The one-dimensional exponential model of H₅⁺

Four electrons on a continuous line repel by w(r) = exp(−r/2), in atomic units. Fixed nuclei of charges 1, 1, 1, 1 and 1 at x = −4.25, −1.25, 0.25, 2.25 and 4.25 attract each with v(x) = −exp(−|x + 4.25|/2) − exp(−|x + 1.25|/2) − exp(−|x − 0.25|/2) − exp(−|x − 2.25|/2) − exp(−|x − 4.25|/2). E is the lowest singlet, and E′ the lowest triplet. Nuclear repulsion is not included.

Bounds, including those on v, orbital energies and Onsager's cost, are rounded outwards (lower ones down, upper ones up). Gaps and the percentage recovered come from the printed numbers.

Cutting the line at ±13 with Neumann conditions can only lower E, and v ≥ −0.020 outside. With one, two, three or four electrons out there, their repulsion dropped and the rest bounded as below, the energy is at least −4.026 − 0.020 = −4.046, −3.110 − 2 × 0.020 = −3.150, −1.781 − 3 × 0.020 = −1.841 or −4 × 0.020 = −0.080. So a lower bound for |x| < 13 holds on the whole line, up to −4.046.

At the nuclei, v(−4.25) = −1 − exp(−1.5) − exp(−2.25) − exp(−3.25) − exp(−4.25) = −1.382, v(−1.25) = −exp(−1.5) − 1 − exp(−0.75) − exp(−1.75) − exp(−2.75) = −1.933, v(0.25) = −exp(−2.25) − exp(−0.75) − 1 − exp(−1) − exp(−2) = −2.081, v(2.25) = −exp(−3.25) − exp(−1.75) − exp(−1) − 1 − exp(−1) = −1.948 and v(4.25) = −exp(−4.25) − exp(−2.75) − exp(−2) − exp(−1) − 1 = −1.581. Inside the cuts, orbitals 1 to 5 have energies of at least −1.781, −1.486, −1.189, −0.971, −0.727. Dropping w gives E ≥ −2 × 1.781 − 2 × 1.486 = −6.534.

Onsager: w is positive definite, so the four electrons with countercharges 0.6, 0.8, 0.7, 0.8 and 0.6 at −4.25, −1.25, 0.25, 2.25 and 4.25 have energy ≥ 0, self-terms included. In place of their repulsion, v becomes −0.4 exp(−|x + 4.25|/2) − 0.2 exp(−|x + 1.25|/2) − 0.3 exp(−|x − 0.25|/2) − 0.2 exp(−|x − 2.25|/2) − 0.4 exp(−|x − 4.25|/2), at a cost of ½(4 + 0.6² + 0.8² + 0.7² + 0.8² + 0.6²)w(0) + 0.56w(1.5) + 1.04w(2) + 0.48w(3) + 0.64w(3.5) + 0.42w(4) + 0.42w(4.5) + 0.48w(5.5) + 0.48w(6.5) + 0.36w(8.5) ≤ 4.266. The new levels inside the cuts give E ≥ −2 × 0.449 − 2 × 0.336 − 4.266 = −5.836, recovering 38% of w's effect (about 1.86).

A preliminary trial state gives E ≤ −4.67. Bazley's inequality w ≥ P[P(w + c)⁻¹P]⁻¹P − c holds for any projection P and shift c > 0. If P keeps the orbital products with energy under the cutoff −4.67 + 6c, all others stay at or above −4.67, and a finite matrix gives the bound. Projected singly, the pairs in the orbitals (1,1,2,2), even or odd under exchange, would trade means for harmonic means:
pair | number | ⟨w⟩ | 1/⟨1/(w + 0.02)⟩ − 0.02
(1,1) even | 1 | 0.549 | 0.413
(1,2) odd | 3 | 0.406 − 0.134 ≈ 0.272 | 0.195
(1,2) even | 1 | 0.406 + 0.134 ≈ 0.540 | 0.392
(2,2) even | 1 | 0.408 | 0.199
First order is about −6.534 + 0.549 + 3 × 0.272 + 0.540 + 0.408 ≈ −4.221. The cutoff −4.55 keeps 70 singlets and gives −4.699. The best trial state's main configurations in the first eight orbitals have these uncertified weights.
orbitals | energy | in that matrix's lowest state | in the best trial state
(1,1,2,4) | −2 × 1.781 − 1.486 − 0.971 = −6.019 | 0.3471 | 0.3424
(1,1,2,2) | −2 × 1.781 − 2 × 1.486 = −6.534 | 0.3011 | 0.2981
(1,2,2,3) | −1.781 − 2 × 1.486 − 1.189 = −5.942 | 0.0936 | 0.1001
(1,1,3,3) | −2 × 1.781 − 2 × 1.189 = −5.940 | 0.0642 | 0.0610
(1,1,2,3) | −2 × 1.781 − 1.486 − 1.189 = −6.237 | 0.0398 | 0.0398
(1,1,4,4) | −2 × 1.781 − 2 × 0.971 = −5.504 | 0.0339 | 0.0318
(1,1,3,5) | −2 × 1.781 − 1.189 − 0.727 = −5.478 | 0.0270 | 0.0248
all others | – | 0.0933 | 0.1020

Rayleigh–Ritz with walls at ±13 gives upper bounds, and gaps are relative to w's effect, 1.86.
c | cutoff | Neumann states | lower | upper | gap | time
0.02 | −4.55 | 70 | −4.699 | −4.669 | 1.6% | 0.10 s
0.15 | −3.77 | 223 | −4.6809 | −4.6729 | 0.43% | 0.19 s
0.3 | −2.87 | 659 | −4.6778 | −4.6741 | 0.20% | 0.58 s
With fewer states, Neumann cuts at ±6 give −4.744 inside and −4.708 outside, and walls there give −4.610. Neumann cuts at ±8 give −4.680 inside and −4.269 outside, and walls there give −4.672. Altogether −4.6778 ≤ E ≤ −4.6741.

The same method encloses the other state.
state | bound without w (inside the cuts) | main orbitals and weight | lower | upper | minus E
lowest triplet | −6.237 | (1,1,2,3), 40% | −4.6303 | −4.6267 | [0.0438, 0.0511]

Moving the five nuclei gives:
spacings | nuclear repulsion | that plus E | E′ − E
2, 0.5, 1, 1 | 4.0522 | [−2.4016, −2.3937] | [0.1892, 0.2049]
2.5, 1, 1.5, 1.5 | 2.7774 | [−2.6738, −2.6683] | [0.0944, 0.1054]
3, 1.5, 2, 2 | 1.96273 | [−2.7151, −2.7113] | [0.0438, 0.0511]
3.5, 2, 2.5, 2.5 | 1.4198 | [−2.6815, −2.6778] | [0.0172, 0.0248]
4.5, 3, 3.5, 3.5 | 0.7801 | [−2.5660, −2.5643] | [0.0019, 0.0055]
So along this path the total has a local minimum between (2.5, 1, 1.5, 1.5) and (3.5, 2, 2.5, 2.5).